Local energies of the spin-(½, 1) Heisenberg chain with single-ion anisotropy

Each cell n ∈ ℤ has spins aₙ and bₙ of lengths ½ and 1 (ħ = 1), and

H = Σₙ [aₙ·bₙ + bₙ·aₙ₊₁ − 0.25 (bᶻₙ)²].

Bound the ground-state energy per cell, e, by Barta's inequality with Jastrow functions.

Bounds are rounded outwards (lower ones down, upper ones and ⟨H⟩ up), but values after ≈ are rounded to the nearest. Gaps come from the printed bounds.

Turning every aₙ by π about z leaves no positive off-diagonal element. The ground state is then nonnegative, so for any ψ > 0, e is an average of the local energy Hψ/ψ per cell over configurations, and at least its minimum. For spins of length s and z component m, put ψ = φ Π √binomial(2s, s + m). A step from m to m ± 1 then contributes s ∓ m in place of a square root. A pattern lists the sites in the order a₁, b₁, a₂, … and repeats. In patterns, +, 0 and − are m = 1, 0 and −1.

For φ = 1 the local energy is 0.75 on ↑+, −1 on ↑0, −3.25 on ↑−, −0.125 on ↑+↑0, −1.25 on ↑+↑− and −2.125 on ↑0↑−, and a search of all patterns finds nothing lower than −3.25.

For φ = Πₙ u^((bᶻₙ)²), lowering aᶻₙ and raising bᶻₙ multiplies φ by u^(2bᶻₙ + 1); lowering bᶻₙ and raising aᶻₙ₊₁, by u^(−2bᶻₙ + 1) (with the values before the move).

pattern | local energy | at u = 13/6
↑+ | 0.75 | 0.7500
↑0 | −u | −2.1667
↑− | −1.25 − 2u⁻¹ | −2.1731
↑+↑0 | 0.375 − 0.5u | −0.7083
↑0↑− | −0.625 − u⁻¹ − 0.5u | −2.1699

Each piece of the local energy depends on at most two consecutive spins, so a configuration is a path through overlapping words, and the lowest is a cycle. The table shows a few, including the lowest from a search of them all, the pattern ↑−, so e ≥ −113/52 ≈ −2.1731.

For φ = Πₙ u^(2 (aᶻₙbᶻₙ + bᶻₙaᶻₙ₊₁)) v^((bᶻₙ)²), lowering aᶻₙ and raising bᶻₙ multiplies φ by u^(−2bᶻₙ₋₁ − 2bᶻₙ + 2aᶻₙ₊₁ − 1) v^(2bᶻₙ + 1); lowering bᶻₙ and raising aᶻₙ₊₁, by u^(−2aᶻₙ + 2bᶻₙ + 2bᶻₙ₊₁ − 1) v^(−2bᶻₙ + 1).

pattern | local energy | at u = 19/25, v = 14/13
↑+ | 0.75 | 0.7500
↑0 | −v | −1.0769
↑− | −1.25 − 2u⁴v⁻¹ | −1.8696
↑+↑0 | 0.375 − 0.5u⁻²v | −0.5572
↑+↓− | −0.25 − u⁻²v⁻¹ | −1.8576
↑0↓0 | −u⁻²v | −1.8645

With words of four spins, the search finds no cycle below the pattern ↑−, so e ≥ −1.8696.

For φ = Πₙ u^(2 (aᶻₙbᶻₙ + bᶻₙaᶻₙ₊₁)) v^(2 aᶻₙaᶻₙ₊₁) w^((bᶻₙ)²) t^(bᶻₙbᶻₙ₊₁), lowering aᶻₙ and raising bᶻₙ multiplies φ by u^(−2bᶻₙ₋₁ − 2bᶻₙ + 2aᶻₙ₊₁ − 1) v^(−2aᶻₙ₋₁ − 2aᶻₙ₊₁) w^(2bᶻₙ + 1) t^(bᶻₙ₋₁ + bᶻₙ₊₁); lowering bᶻₙ and raising aᶻₙ₊₁, by u^(−2aᶻₙ + 2bᶻₙ + 2bᶻₙ₊₁ − 1) v^(2aᶻₙ + 2aᶻₙ₊₂) w^(−2bᶻₙ + 1) t^(−bᶻₙ₋₁ − bᶻₙ₊₁).

pattern | local energy | at u = 10/13, v = 11/12, w = 16/13, t = 8/7
↑+ | 0.75 | 0.7500
↑0 | −v⁻²w | −1.4647
↑− | −1.25 − 2u⁴v⁻²w⁻¹t⁻² | −1.76841
↑+↑0 | 0.375 − 0.5u⁻²v⁻²wt² | −1.2416
↑+↓− | −0.25 − u⁻²v²w⁻¹t² | −1.7570
↑0↓0 | −u⁻²v²w | −1.7478
↑0↓0↑− | −5/12 − (1/3)(u⁻²v²wt + wt⁻¹) − (2/3)u²w⁻¹ | −1.7620

With words of six spins, the search finds no cycle below the pattern ↑−, so e ≥ −1.7685.

A matrix-product state of bond dimension 32 gives e ≤ −1.6651. Each row below optimizes one factor for every product of z components of its type and of even degree. Distances count places in the order above. The factors printed above were simplified, so a row of the same type can do better. A gap is the distance to −1.6651 as a fraction of that bound's depth below the infinite-temperature energy of −1/6.

products | factors | e ≥ | gap | some lowest patterns | ⟨H⟩ in ψ | time
one site | 1 | −2.172 | 34% | ↓+, ↓0 | −0.966 | 0.01 s
pairs, distance ≤ 1 | 3 | −1.867 | 13% | ↓+, ↑+↓−, ↑0↓0 | −1.517 | 0.02 s
pairs, distance ≤ 2 | 5 | −1.763 | 6.5% | ↓+, ↑+↓−, ↑0↓0 | −1.507 | 0.04 s
pairs, distance ≤ 3 | 7 | −1.745 | 5.3% | ↓+, ↑+↓−, ↑−↓+ | −1.562 | 0.03 s
pairs, distance ≤ 4 | 9 | −1.729 | 4.3% | ↓+, ↑0↓0↑−, ↑+↑0↓−↓0 | −1.568 | 0.1 s
degree ≤ 4, distance ≤ 2 | 9 | −1.719 | 3.6% | ↓+, ↓0, ↑+↓− | −1.556 | 0.03 s
degree ≤ 4, distance ≤ 3 | 19 | −1.693 | 1.9% | ↓+, ↑0↑0↓0, ↑0↓0↓0 | −1.597 | 0.2 s

So local energies and that state give −1.693 ≤ e ≤ −1.6651. The lower bound comes from the optimized factors of the row “degree ≤ 4, distance ≤ 3”, by a separate certificate that is not printed. For comparison, locally translation-invariant density matrices on seven spins give e ≥ −1.6663 (1 s), a gap of 0.0012, which is 23 times narrower than the 0.0279 of local energies. Altogether, with those density matrices, −1.6663 ≤ e ≤ −1.6651.